The mean repulsion in the lowest ²S level of Fe²³⁺, from bounds on energies

Fe²³⁺ has three electrons around a clamped point nucleus of charge Z = 26. In the continuum, H = Σᵢ(pᵢ²/2 − 26/rᵢ) + Σᵢ<ⱼ 1/rᵢⱼ hartree. The sector ²S has spin 1/2, L = 0 and even parity, with multiplets at E₁ ≤ E₂ ≤ …. Enclose the mean of A = Σᵢ<ⱼ 1/rᵢⱼ in the exact state at E₁.

Bounds are rounded outwards (lower ones down, upper ones up), with the last percentage rounded down. Widths and that percentage come from the printed numbers.

Let E(s) be the lowest ²S level of H + sA. Using the exact state as a trial function for it gives E(s) ≤ E₁ + s⟨A⟩. So an upper bound on E₁ and a lower bound on E(s) confine ⟨A⟩, from below if s > 0 and from above if s < 0. With 300 Gaussians exp(−Σ aᵢⱼ rᵢ·rⱼ), projected on ²S, E₁ ≤ −734.315910. That state has ⟨A⟩ = 25.774, which isn't a bound. A separate calculation gives E₁ ≥ −734.317 and E₂ ≥ −692.589.

The free step is s = −1, where the sector begins with 1s²2s at −760.5. It gives ⟨A⟩ ≤ 26.185. For comparison, unscreened orbitals (1s²2s) have, in Slater integrals, F⁰(1s,1s) + 2F⁰(1s,2s) − G⁰(1s,2s) = (5/8 + 34/81 − 16/729)Z ≈ 1.0228Z = 26.593.

Smaller steps need Temple's inequality, and so a lower bound ρ on the second level of H + sA. For s > 0, A ≥ 0 lets ρ stay at −692.589. For s < 0, H + sA = (1 − |s|)H + |s|(H − A), so ρ = −692.589(1 − |s|) − 760.5|s| will do. We reoptimize the Gaussians for each s, and use the form of the inequality that weights the residual by inverse kinetic energy, in ball arithmetic. The sixth column is the width of E(s)'s enclosure divided by the size of s.
s | ρ | E(s) ≤ | E(s) ≥ | ⟨A⟩ | width per step | seconds
−0.3 | −712.963 | −742.085161 | −742.086176 | ≤ 25.901 | 0.0034 | 15
−0.1 | −699.381 | −736.897460 | −736.898243 | ≤ 25.8234 | 0.0078 | 14
−0.03 | −694.627 | −735.089513 | −735.090332 | ≤ 25.8141 | 0.027 | 13
−0.01 | −693.269 | −734.573696 | −734.574484 | ≤ 25.8574 | 0.079 | 13
0.01 | −692.589 | −734.058207 | −734.059006 | ≥ 25.6904 | 0.080 | 13
0.03 | −692.589 | −733.543047 | −733.543849 | ≥ 25.7353 | 0.027 | 14
0.1 | −692.589 | −731.742574 | −731.743341 | ≥ 25.7256 | 0.0077 | 14
0.3 | −692.589 | −726.620546 | −726.621505 | ≥ 25.648 | 0.0032 | 14

The best steps are 0.03 and −0.03, so 25.7353 ≤ ⟨A⟩ ≤ 25.8141, a width of 0.31% of 25.774. At s = 0 the same inequality gives E₁ ≥ −734.316703, a width of only 7.9×10⁻⁴. The upper bounds at s = 0 and ±0.3 bend as −0.41s², so a step costs about 0.41|s| + 7.9×10⁻⁴/|s|. That is least at |s| = 0.044, where the two sides add up to 0.072, against the actual 0.079.

With −734.316703 ≤ E₁ ≤ −734.315910, the virial theorem 2E₁ = ⟨A⟩ − 26⟨Σ1/rᵢ⟩ puts ⟨Σ1/rᵢ⟩ in [57.4756, 57.4788], against 58.50 without repulsion. By Jensen's inequality the mean distance between two electrons is at least 3/25.8141 ≥ 0.116, and the trial state's is 0.196. The unscreened 26.593 is at least 3.0% too high.